Anticommuting sets for the Majorana–Hubbard model on a graph of six sites and eleven bonds

The γᵢ are Hermitian, with γᵢγⱼ + γⱼγᵢ = 2δᵢⱼ, and act on 8 states, of both fermion parities. A string is a Hermitian product such as iγ₁γ₂, and squares to 1. Enclose the lowest eigenvalue E₀ of
  (a) H = −iγ₁γ₂ − iγ₁γ₃ − iγ₁γ₄ + iγ₂γ₃ + iγ₂γ₄ + iγ₂γ₅ + iγ₃γ₅ − iγ₃γ₆ + iγ₄γ₅ − iγ₄γ₆ − iγ₅γ₆ + 2γ₁γ₃γ₄γ₅ − 2γ₁γ₃γ₄γ₆ + 2γ₂γ₃γ₄γ₆
  (b) H = iγ₁γ₂ + iγ₁γ₃ + iγ₁γ₄ + 2iγ₂γ₃ + 2iγ₂γ₄ + 3iγ₂γ₅ + 2iγ₃γ₅ + iγ₃γ₆ + 2iγ₄γ₅ + iγ₄γ₆ + iγ₅γ₆ + γ₁γ₃γ₄γ₅ + γ₁γ₃γ₄γ₆ + γ₂γ₃γ₄γ₆

Bounds are rounded outwards (lower ones down, upper ones up). Percentages come from the rounded numbers as printed.

(a) Giving each term its own lowest eigenvalue, E₀ ≥ −17. These terms anticommute:
  iγ₁γ₂ with iγ₁γ₃, iγ₁γ₄, iγ₂γ₃, iγ₂γ₄, iγ₂γ₅, γ₁γ₃γ₄γ₅, γ₁γ₃γ₄γ₆, γ₂γ₃γ₄γ₆
  iγ₁γ₃ with iγ₁γ₄, iγ₂γ₃, iγ₃γ₅, iγ₃γ₆, γ₂γ₃γ₄γ₆
  iγ₁γ₄ with iγ₂γ₄, iγ₄γ₅, iγ₄γ₆, γ₂γ₃γ₄γ₆
  iγ₂γ₃ with iγ₂γ₄, iγ₂γ₅, iγ₃γ₅, iγ₃γ₆, γ₁γ₃γ₄γ₅, γ₁γ₃γ₄γ₆
  iγ₂γ₄ with iγ₂γ₅, iγ₄γ₅, iγ₄γ₆, γ₁γ₃γ₄γ₅, γ₁γ₃γ₄γ₆
  iγ₂γ₅ with iγ₃γ₅, iγ₄γ₅, iγ₅γ₆, γ₁γ₃γ₄γ₅, γ₂γ₃γ₄γ₆
  iγ₃γ₅ with iγ₃γ₆, iγ₄γ₅, iγ₅γ₆, γ₁γ₃γ₄γ₆, γ₂γ₃γ₄γ₆
  iγ₃γ₆ with iγ₄γ₆, iγ₅γ₆, γ₁γ₃γ₄γ₅
  iγ₄γ₅ with iγ₄γ₆, iγ₅γ₆, γ₁γ₃γ₄γ₆, γ₂γ₃γ₄γ₆
  iγ₄γ₆ with iγ₅γ₆, γ₁γ₃γ₄γ₅
  iγ₅γ₆ with γ₁γ₃γ₄γ₅, γ₁γ₃γ₄γ₆, γ₂γ₃γ₄γ₆
  γ₁γ₃γ₄γ₅ with γ₁γ₃γ₄γ₆
  γ₁γ₃γ₄γ₆ with γ₂γ₃γ₄γ₆
A sum Σ aP of mutually anticommuting strings squares to Σ a², so it is at least −√(Σ a²). Splitting the terms into such groups,
  −iγ₁γ₂ + iγ₂γ₃ + iγ₂γ₄ + iγ₂γ₅ + 2γ₁γ₃γ₄γ₅ ≥ −√(1 + 1 + 1 + 1 + 4) = −2√2
  −iγ₁γ₃ − iγ₁γ₄ ≥ −√(1 + 1) = −√2
  iγ₃γ₅ + iγ₄γ₅ − 2γ₁γ₃γ₄γ₆ + 2γ₂γ₃γ₄γ₆ − iγ₅γ₆ ≥ −√(1 + 1 + 4 + 4 + 1) = −√11
  −iγ₃γ₆ − iγ₄γ₆ ≥ −√(1 + 1) = −√2
and E₀ ≥ −4√2 − √11 ≥ −8.9735.

Putting a = ⟨P⟩ gives Σ⟨P⟩² ≤ 1 on any such set. These inequalities can be added with weights, even where the sets overlap. The weighted sets
  2 × {iγ₁γ₂, iγ₂γ₃, iγ₂γ₄, iγ₂γ₅, γ₁γ₃γ₄γ₅}
  1 × {iγ₁γ₂, iγ₂γ₃, iγ₂γ₄, γ₁γ₃γ₄γ₅, γ₁γ₃γ₄γ₆}
  2 × {iγ₁γ₂, iγ₁γ₃, iγ₁γ₄, γ₂γ₃γ₄γ₆}
  3 × {iγ₃γ₅, iγ₄γ₅, iγ₅γ₆, γ₁γ₃γ₄γ₆, γ₂γ₃γ₄γ₆}
  2 × {iγ₃γ₆, iγ₄γ₆, iγ₅γ₆, γ₁γ₃γ₄γ₅}
add up to 5⟨iγ₁γ₂⟩² + 2⟨iγ₁γ₃⟩² + 2⟨iγ₁γ₄⟩² + 3⟨iγ₂γ₃⟩² + 3⟨iγ₂γ₄⟩² + 2⟨iγ₂γ₅⟩² + 3⟨iγ₃γ₅⟩² + 2⟨iγ₃γ₆⟩² + 3⟨iγ₄γ₅⟩² + 2⟨iγ₄γ₆⟩² + 5⟨iγ₅γ₆⟩² + 5⟨γ₁γ₃γ₄γ₅⟩² + 4⟨γ₁γ₃γ₄γ₆⟩² + 5⟨γ₂γ₃γ₄γ₆⟩² ≤ 10. By Cauchy–Schwarz, with each squared coupling divided by its coefficient in that sum,
  ⟨H⟩² ≤ 10·(1/5 + 1/2 + 1/2 + 1/3 + 1/3 + 1/2 + 1/3 + 1/2 + 1/3 + 1/2 + 1/5 + 4/5 + 4/4 + 4/5) = 205/3,
so E₀ ≥ −8.2664.

For an upper bound, start from the state with iγ₁γ₄ = iγ₃γ₆ = 1, iγ₂γ₅ = −1. With c = cos θ and s = sin θ, U = exp(iθG/2) has U†PU = cP + i·sPG if P anticommutes with G. Apply U in turn for
  G = iγ₂γ₃, c₁ = 4/5, s₁ = 3/5
  G = iγ₄γ₅, c₂ = 4/5, s₂ = −3/5
Only products of the fixed strings have nonzero means in the starting state, so ⟨iγ₁γ₂⟩ = ⟨iγ₁γ₃⟩ = ⟨iγ₂γ₃⟩ = ⟨iγ₄γ₅⟩ = ⟨iγ₄γ₆⟩ = ⟨iγ₅γ₆⟩ = 0, ⟨iγ₁γ₄⟩ = c₂ = 4/5, ⟨iγ₂γ₄⟩ = c₁s₂ = −12/25, ⟨iγ₂γ₅⟩ = −c₁c₂ = −16/25, ⟨iγ₃γ₅⟩ = −s₁c₂ = −12/25, ⟨iγ₃γ₆⟩ = c₁ = 4/5, ⟨γ₁γ₃γ₄γ₅⟩ = −s₁ = −3/5, ⟨γ₁γ₃γ₄γ₆⟩ = c₁c₂ = 16/25, ⟨γ₂γ₃γ₄γ₆⟩ = s₂ = −3/5. This gives ⟨H⟩ = −4/5 − 12/25 − 16/25 − 12/25 − 4/5 + 2·(−3/5) − 2·(16/25) + 2·(−3/5) = −6.88.

Hence −8.2664 ≤ E₀ ≤ −6.88, a gap of 20% of the trial energy's depth below the spectrum's mean (at 0). Numerically (uncertified) E₀ ≈ −6.9196, so the lower bound has 97% of the slack. In the numerical ground state the sets have Σ⟨P⟩² ≈ 1.00, 1.00, 1.00, 1.00, 1.00. Equality in the bound would need, among other things, ⟨iγ₁γ₃⟩ ≈ 0.60, ⟨iγ₄γ₆⟩ ≈ 0.60 and ⟨iγ₂γ₃⟩ ≈ −0.40, where that state has 0.05, 0.05 and 0.09.

(b) Term by term, E₀ ≥ −20. Grouping the terms,
  iγ₁γ₂ + 2iγ₂γ₃ + 2iγ₂γ₄ + 3iγ₂γ₅ + γ₁γ₃γ₄γ₅ ≥ −√(1 + 4 + 4 + 9 + 1) = −√19
  iγ₁γ₃ + iγ₁γ₄ ≥ −√(1 + 1) = −√2
  2iγ₃γ₅ + 2iγ₄γ₅ + γ₁γ₃γ₄γ₆ + γ₂γ₃γ₄γ₆ + iγ₅γ₆ ≥ −√(4 + 4 + 1 + 1 + 1) = −√11
  iγ₃γ₆ + iγ₄γ₆ ≥ −√(1 + 1) = −√2
and E₀ ≥ −2√2 − √11 − √19 ≥ −10.5040.

The weighted sets
  2 × {iγ₁γ₂, iγ₂γ₃, iγ₂γ₄, iγ₂γ₅, γ₁γ₃γ₄γ₅}
  1 × {iγ₁γ₃, iγ₂γ₃, iγ₃γ₅, iγ₃γ₆}
  1 × {iγ₁γ₄, iγ₂γ₄, iγ₄γ₅, iγ₄γ₆}
  1 × {iγ₂γ₅, iγ₃γ₅, iγ₄γ₅, iγ₅γ₆, γ₂γ₃γ₄γ₆}
  1 × {iγ₃γ₅, iγ₄γ₅, iγ₅γ₆, γ₁γ₃γ₄γ₆, γ₂γ₃γ₄γ₆}
add up to 2⟨iγ₁γ₂⟩² + ⟨iγ₁γ₃⟩² + ⟨iγ₁γ₄⟩² + 3⟨iγ₂γ₃⟩² + 3⟨iγ₂γ₄⟩² + 3⟨iγ₂γ₅⟩² + 3⟨iγ₃γ₅⟩² + ⟨iγ₃γ₆⟩² + 3⟨iγ₄γ₅⟩² + ⟨iγ₄γ₆⟩² + 2⟨iγ₅γ₆⟩² + 2⟨γ₁γ₃γ₄γ₅⟩² + ⟨γ₁γ₃γ₄γ₆⟩² + 2⟨γ₂γ₃γ₄γ₆⟩² ≤ 6. By Cauchy–Schwarz,
  ⟨H⟩² ≤ 6·(1/2 + 1 + 1 + 4/3 + 4/3 + 9/3 + 4/3 + 1 + 4/3 + 1 + 1/2 + 1/2 + 1 + 1/2) = 92,
so E₀ ≥ −2√23 ≥ −9.5917.

For an upper bound, start from the state with iγ₁γ₃ = iγ₂γ₅ = iγ₄γ₆ = −1. Apply U in turn for
  G = iγ₅γ₆, c₁ = 15/17, s₁ = −8/17
  G = iγ₁γ₂, c₂ = 15/17, s₂ = 8/17
Then ⟨iγ₁γ₂⟩ = ⟨iγ₁γ₄⟩ = ⟨iγ₂γ₄⟩ = ⟨iγ₃γ₅⟩ = ⟨iγ₃γ₆⟩ = ⟨iγ₅γ₆⟩ = 0, ⟨iγ₁γ₃⟩ = −c₂ = −15/17, ⟨iγ₂γ₃⟩ = −s₂ = −8/17, ⟨iγ₂γ₅⟩ = ⟨γ₁γ₃γ₄γ₆⟩ = −c₁c₂ = −225/289, ⟨iγ₄γ₅⟩ = s₁ = −8/17, ⟨iγ₄γ₆⟩ = −c₁ = −15/17, ⟨γ₁γ₃γ₄γ₅⟩ = s₁c₂ = −120/289, ⟨γ₂γ₃γ₄γ₆⟩ = −c₁s₂ = −120/289. This gives ⟨H⟩ = −15/17 + 2·(−8/17) + 3·(−225/289) + 2·(−8/17) − 15/17 − 120/289 − 225/289 − 120/289 = −2194/289 ≤ −7.5916.

Hence −9.5917 ≤ E₀ ≤ −7.5916, a gap of 26% of the trial energy's depth below the spectrum's mean (at 0). Numerically E₀ ≈ −7.6085, so the lower bound has over 99% of the slack. In the ground state the sets have Σ⟨P⟩² ≈ 1.00, 1.00, 1.00, 1.00, 1.00. Equality in the bound would need, among other things, ⟨iγ₂γ₄⟩ ≈ −0.42, ⟨iγ₃γ₅⟩ ≈ −0.42 and ⟨iγ₁γ₄⟩ ≈ −0.63, where that state has −0.04, −0.04 and 0.02.